Which solvable potential comes closest to the Yukawa (Debye–Hückel) potential in two dimensions?

In the continuum in two dimensions, H = −½∇² + V(r) in atomic units, with V(r) = −e^(−0.2r)/r. With n radial nodes, bound the levels (n = 0, m = 0), (n = 0, |m| = 1) and (n = 1, m = 0) by pointwise comparison with solvable potentials. Errors, in brackets, are relative to the binding energy.

Bounds are rounded outwards (lower ones down, upper ones up); bounds on U − W may have an extra margin. Errors and the gap come from the printed numbers.

Let U be V plus the centrifugal term. If U − W ≥ c everywhere, min–max puts each level above c plus W's level, and U − W ≤ c puts it below. Each c is proved in interval arithmetic, for rounded parameters. Only some of the forms tried are listed. On each side the last is the best, leaving aside any that barely improves on a simpler one. Errors are measured from the middle of the node count's interval.

For n = 0, m = 0, U = −e^(−0.2r)/r − 0.125/r², and a validated node count gives −1.809539 < E < −1.809538.
- The Coulomb form, W = ½[s(s − 1)/r² − b/r], has the level ½[−b²/(2n + 2s)²]. With s = 0.5 and b = 2: W = −0.125/r² − 1/r and U − W ≥ 0, tightest at r = ∞. Adding ½[−(2/1)²] ≈ −2.000 gives E ≥ −2.00 (11%).
- The Eckart form, W = ½[s(s − 1)α²/sinh²(αr) − bα coth(αr)], has the level ½[−b²/(2n + 2s)² − α²(n + s)²] if b > 2α(n + s)². With α = 0.24, s = 0.5 and b = 2: W = −0.0072/sinh²(0.24r) − 0.24 coth(0.24r) and U − W ≥ 0.197478, tightest at r ≈ 0.31. Adding ½[−(2/1)² − 0.12²] ≈ −2.007200 gives E ≥ −1.80973 (0.011%).
- From below, the search found no gain from moving s away from 0.5 in the Coulomb form.
- Coulomb, with s = 0.5 and b = 2: W = −0.125/r² − 1/r and U − W ≤ 0.2, tightest at r = 0. Adding ½[−(2/1)²] ≈ −2.00000 gives E ≤ −1.8000 (0.53%).
- Eckart, with α = 0.19, s = 0.5 and b = 2: W = −0.0045125/sinh²(0.19r) − 0.19 coth(0.19r) and U − W ≤ 0.19852, tightest at r = 0. Adding ½[−(2/1)² − 0.095²] ≈ −2.00451 gives E ≤ −1.8059 (0.20%).
- From above, the search found no gain from moving s away from 0.5 in the Coulomb form.
The gap is 0.21%. This is how far the two best curves lie from U:
r | 0.054 | 0.17 | 0.42 | 0.85 | 1.5
probability inside r | 2% | 15% | 50% | 85% | 98%
Eckart, below | 0.00008 | 0.00002 | 0.00002 | 0.00034 | 0.00153
Eckart, above | 0.00045 | 0.00134 | 0.00314 | 0.00588 | 0.00926

For n = 0, |m| = 1, U = −e^(−0.2r)/r + 0.375/r², and a validated node count gives −0.072275 < E < −0.072274.
- Kratzer, with s = 1.15 and b = 1.1: W = 0.08625/r² − 0.55/r and U − W ≥ 0, tightest at r ≈ 1.4 and ∞. Adding ½[−(1.1/2.3)²] ≈ −0.11437 gives E ≥ −0.1144 (58%).
- Eckart, with α = 0.2, s = 1.49 and b = 1.96: W = 0.014602/sinh²(0.2r) − 0.196 coth(0.2r) and U − W ≥ 0.187649, tightest at r ≈ 3.2. Adding ½[−(1.96/2.98)² − 0.298²] ≈ −0.260699 gives E ≥ −0.07305 (1.1%).
- Coulomb, with s = 1.5 and b = 1.82: W = 0.375/r² − 0.91/r and U − W ≤ 0.12139, tightest at r ≈ 2.5. Adding ½[−(1.82/3)²] ≈ −0.18402 gives E ≤ −0.0626 (13%).
- Eckart, with α = 0.18, s = 1.5 and b = 1.95: W = 0.01215/sinh²(0.18r) − 0.1755 coth(0.18r) and U − W ≤ 0.17731, tightest at r ≈ 2.3. Adding ½[−(1.95/3)² − 0.27²] ≈ −0.24770 gives E ≤ −0.0703 (2.7%).

For n = 1, m = 0, U = −e^(−0.2r)/r − 0.125/r², and a validated node count gives −0.07865 < E < −0.07864.
- Eckart, with α = 0.2, s = 0.5 and b = 2: W = −0.005/sinh²(0.2r) − 0.2 coth(0.2r) and U − W ≥ 0.18737, tightest at r ≈ 4.1. Adding ½[−(2/3)² − 0.3²] ≈ −0.26722 gives E ≥ −0.0799 (1.6%).
- Coulomb, with s = 0.5 and b = 1.82: W = −0.125/r² − 0.91/r and U − W ≤ 0.12139, tightest at r ≈ 2.5. Adding ½[−(1.82/3)²] ≈ −0.18402 gives E ≤ −0.0626 (20%).
- Eckart, with α = 0.18, s = 0.5 and b = 1.97: W = −0.00405/sinh²(0.18r) − 0.1773 coth(0.18r) and U − W ≤ 0.17739, tightest at r ≈ 1.6 and ∞. Adding ½[−(1.97/3)² − 0.27²] ≈ −0.25206 gives E ≤ −0.0746 (5.1%).

By these comparisons, the step from (n = 1, m = 0) up to (n = 0, |m| = 1) is between 0.0015 and 0.0096, which proves their order.